A two-dimensional donor in a disc with a magnetic field: local-energy bounds

In effective atomic units, H = ½(−i∇ + A)² − 2/r acts in the 2D continuum region r < 2, with ψ = 0 at r = 2. The vector potential A_φ = r describes a uniform field B = 2. States go as e^(imφ). Bound E, the lowest level with m = −1, from both sides. Levels are counted within that sector.

Bounds, including intermediate ones, are rounded outwards (lower ones down, upper ones up). Gaps and shortfalls come from the printed numbers.

Here ½(m/r + A_φ)² = 0.5/r² − 1 + ½r². The terms −1 + ½r² are at least −1. Removing the wall at r = 2 lowers every level, to the Coulomb level n = 1 + 1/2 = 3/2, so E ≥ −2²/(2·1.5²) − 1 ≥ −1.889. A share 0.7 of the kinetic energy holds −2/r above its level n = 3/2, −(8/9)/0.7. The other 0.3 sees the empty cavity, whose lowest level exceeds 1.835, so E ≥ 0.3·1.835 − (8/9)/0.7 − 1 ≥ −1.720. The tangent 2/r ≤ (15/32)/r² + 32/15 turns the empty cavity's Bessel order 1 into 1/4. That function's first positive zero exceeds 2.78, so E ≥ 2.78²/8 − 32/15 − 1 ≥ −2.168.

Put r = 2x and write the radial function as r f(x). On 0 < x < 1,
  Hf = [−x f″ − 3f′ − (8 + 8x − 16x³)f]/(8x).
The boundary condition is f(1) = 0. If f > 0 inside, E lies between the extremes of the local energy e = Hf/f (Barta). For e to stay finite, f needs f′(0) = −(8/3)f(0) (the cusp) and f″(1) = −3f′(1).

For f = a₀ + a₁x + a₂x² + a₃x³ that means 8a₀ + 3a₁ = 0, a₀ + a₁ + a₂ + a₃ = 0 and 3a₁ + 8a₂ + 15a₃ = 0, so f = 21 − 56x + 51x² − 16x³ = (1 − x)(21 − 35x + 16x²). Then e = (−16 + 19x + 26x² − 70x³ + 32x⁴)/(21 − 35x + 16x²), which is least at x = 1 and greatest at x = 0, so −4.5 ≤ E ≤ −16/21.

Degree 4 allows:
  f = (1 − x)(42 − 70x + 41x² − 7x³) = 42 − 112x + 111x² − 48x³ + 7x⁴,
  f′ = −112 + 222x − 144x² + 28x³,
  f″ = 222 − 288x + 84x²,
  8x·Hf = −328x + 728x² − 1464x⁴ + 1720x⁵ − 768x⁶ + 112x⁷,
  e = (−41 + 50x + 50x² − 133x³ + 82x⁴ − 14x⁵)/(42 − 70x + 41x² − 7x³).
Expand both polynomials in x^j(1 − x)^(5 − j):
j | numerator | denominator | ratio
0 | −41 | 42 | −0.976
1 | −155 | 140 | −1.107
2 | −160 | 181 | −0.884
3 | −93 | 116 | −0.802
4 | −39 | 39 | −1.000
5 | −6 | 6 | −1.000
The denominators are positive, so f has no other zero and e is a weighted mean of the ratios. Rows 1 and 3, rounded outwards, prove −1.108 ≤ E ≤ −0.801. Subdivision sharpens that to −1.013 ≤ E ≤ −0.914, with e least near x = 0.17.

Degree 8 does better:
  f = (1 − x)(201 − 335x + 194x² − 80x³ + 146x⁴ − 162x⁵ + 77x⁶ − 13x⁷) = 201 − 536x + 529x² − 274x³ + 226x⁴ − 308x⁵ + 239x⁶ − 90x⁷ + 13x⁸,
  f′ = −536 + 1058x − 822x² + 904x³ − 1540x⁴ + 1434x⁵ − 630x⁶ + 104x⁷,
  f″ = 1058 − 1644x + 2712x² − 6160x³ + 7170x⁴ − 3780x⁵ + 728x⁶,
  8x·Hf = −1552x + 4166x² − 4248x³ + 2588x⁴ − 2352x⁵ + 1838x⁶ + 1384x⁷ − 4312x⁸ + 3720x⁹ − 1440x¹⁰ + 208x¹¹,
  e = (−776 + 1307x − 817x² + 477x³ − 699x⁴ + 220x⁵ + 912x⁶ − 1244x⁷ + 616x⁸ − 104x⁹)/(804 − 1340x + 776x² − 320x³ + 584x⁴ − 648x⁵ + 308x⁶ − 52x⁷).
Expand both polynomials in x^j(1 − x)^(9 − j):
j | numerator | denominator | ratio
0 | −776 | 804 | −0.96517
1 | −5677 | 5896 | −0.96286
2 | −18297 | 19000 | −0.96300
3 | −33830 | 35128 | −0.96305
4 | −39578 | 41224 | −0.96007
5 | −31001 | 32136 | −0.96468
6 | −16245 | 16812 | −0.96627
7 | −5520 | 5744 | −0.96100
8 | −1136 | 1176 | −0.96599
9 | −108 | 112 | −0.96429
Rows 6 and 4, rounded outwards, prove −0.96628 ≤ E ≤ −0.96007. Subdivision sharpens that to −0.96518 ≤ E ≤ −0.96271, with e least at x = 0.

The next level in the sector is Δ ≈ 4.08 higher. Polynomials fitted to flatten e about a numerical solution's energy, checked exactly, give:
degree | lower | upper | gap/Δ | seconds
5 | −0.986 | −0.934 | 0.013 | 0.008
7 | −0.9667 | −0.9598 | 0.0017 | 0.01
9 | −0.96320 | −0.96301 | 4.7e-5 | 0.02
11 | −0.9631099 | −0.9631042 | 1.4e-6 | 0.02
14 | −0.9631070487 | −0.9631070467 | 4.9e-10 | 0.03

At E ≈ −0.9631 the eigenfunction's series begins 1 − 2.67x + 2.63x² − 1.35x³ + 1.08x⁴ − 1.46x⁵, and f/201 begins 1 − 2.67x + 2.63x² − 1.36x³ + 1.12x⁴ − 1.53x⁵. The printed f of degree 8 has ⟨r⟩ ≈ 0.8849, against 0.8850 for the eigenfunction (both uncertified). Its bounds are 6.1e-4 Δ apart, while its mean energy is only 5.6e-9 Δ above E (from unrounded values). The comparison bounds fall short of the best upper bound by 0.23 Δ (free atom), 0.19 Δ (shared kinetic energy) and 0.30 Δ (inverse-square tangent).

The sector's lowest level of H + g/r is concave in g, with slope ⟨1/r⟩. Local-energy bounds put it above −0.8264 at g = 0.1, above −1.1019 at g = −0.1 and below −0.9631 at g = 0. The two chords give 1.367 ≤ ⟨1/r⟩ ≤ 1.388.